Two-sided bounds on the ionization energies of allyl chloride

Allyl chloride, C₃H₅Cl, has the SMILES C=CCCl, whose order numbers its heavy atoms. The conformer taken has these (x, y, z) in Å: C1 (−0.24, −0.44, −1.34), C2 (0.46, −0.23, −0.22), C3 (−0.05, 0.54, 0.95), Cl4 (−0.07, −0.50, 2.42), H on C1 (0.18, −0.98, −2.18), H on C1 (−1.26, −0.07, −1.45), H on C2 (1.48, −0.61, −0.13), H on C3 (0.58, 1.40, 1.18), H on C3 (−1.07, 0.89, 0.78). Ĥ is the Coulomb Hamiltonian of 20 electrons (20 more are frozen) in 12 orbitals: 11a² 12a² 13a² 14a² 15a² 16a² 17a² 18a² 19a² 20a² of Hartree–Fock (RHF) in cc-pVDZ, and the lowest 2 of the 9 virtual combinations closest to the STO-3G space. Its rounded integrals define a finite-basis problem, not the continuum one. Energies are in eV, with totals counted from E(RHF) = −576.003 Eh. The Fock levels are 11a −24.87 (27% on C3), 12a −21.19 (39% on H), 13a −18.10 (34% on H), 14a −16.86 (26% on C1), 15a −16.09, 16a −14.71 (44% on Cl4), 17a −14.17 (41% on H), 18a −11.87 (84% on Cl4), 19a −11.73 (88% on Cl4), 20a −10.26 (47% on C1), 21a 6.69 (40% on C1) and 22a 10.02 (44% on C3). Percentages are uncertified weights of orbitals on atoms (all H together) and, below, of vectors in excitations i → a of the RHF determinant (only the largest are listed).

ψ is the lowest of 1716 ¹A states (in C₁). Bound the vertical ionization energies I₁ ≤ I₂ ≤ …, counted within each symmetry, to ²A states of C₃H₅Cl⁺ in the same orbitals, with trial spaces of up to n + 1 holes and n particles (1h, 2h1p, …) and sharp floors under higher levels. Bounds are rounded outwards. Widths are taken from the printed bounds; other table entries, intermediate steps and diagnostics use unrounded values.

As exceptions, the intervals for I + ε and comparisons between bounds come from the printed numbers. In the tables, the Ritz value θ₁ is an upper bound, and so is rounded up.

A converged Temple bound fixes ψ's energy at −1.0608. Counted from there, Ritz values θ_j are upper bounds on I_j. Let W be the Gram matrix of their residuals, with W₁₁ = σ₁². Let β_m be level m + 1, rounded down after an untimed diagonalization and proved by a Cholesky factorization, so that I_(m+1) ≥ β_m. If θ_m < β_m, the eigenvalues of the m×m matrix θ_j δ_jk − W_jk/√((β_m − θ_j)(β_m − θ_k)) are lower bounds on I₁ to I_m (Lehmann; Temple for m = 1).

²A has 8580 states, beginning with 92% 20a hole, 90% 19a hole, 87% 18a hole and 90% 17a hole, and β₁ = 11.13, β₂ = 11.31 and β₃ = 13.31. The bare 20a hole has θ = 10.265 + 1.061, and 26% of its variance is from 2h1p terms; its largest part is 12% 16a² 20a → 22a². At 4h3p, θ₁ = 10.530, θ₂ = 11.143, W₁₁ = 0.1559, W₂₂ = 0.5525 and |W₁₂| = 0.01749. Temple gives I₁ ≥ 10.530 − 0.1559/(11.13 − 10.530) > 10.26. For m = 2 the diagonal is 10.530 − 0.1559/0.780 = 10.33 and 11.143 − 0.5525/0.167 = 7.83, and the coupling 0.01749/√(0.780×0.167) = 0.0485, so I₁ ≥ 7.84 and I₂ ≥ 10.33.
space | size | ms | θ₁ | σ₁ | I₁ ≥ (m = 1) | I₁ ≥ (m = 2) | I₁ ≥ (m = 3) | I₂ without β₁ | I₃ without β₂
1h | 10 | 400 | 11.33 | 4.44 | – | – | −93.40 | [−64.69, 12.79] | [1.64, 12.94]
2h1p | 210 | 310 | 11.03 | 3.96 | −140 | – | −6.12 | [−4.71, 12.01] | [4.25, 12.15]
3h2p | 1650 | 1800 | 10.54 | 0.762 | 9.55 | −4.22 | 10.12 | [10.21, 11.18] | [10.62, 11.36]
4h3p | 5280 | 41000 | 10.530 | 0.395 | 10.269 | 7.842 | 10.465 | [10.88, 11.15] | [11.08, 11.33]
At 4h3p, m = 3 is 4.0 times as tight as Temple. At 3h2p, m = 2 is 15 times looser than Temple.

The best bounds, including those from β, compare with Koopmans' theorem (ε is the Fock level, as rounded) as follows, for the distinct tabulated levels enclosed to within 2 eV:
state | largest part | I | width/I | Koopmans' −ε | I + ε
1 ²A | 92% 20a hole | [10.465, 10.530] | 0.62% | 10.26 | [0.205, 0.270]
2 ²A | 90% 19a hole | [11.13, 11.15] | 0.18% | 11.73 | [−0.60, −0.58]
3 ²A | 87% 18a hole | [11.31, 11.33] | 0.18% | 11.87 | [−0.56, −0.54]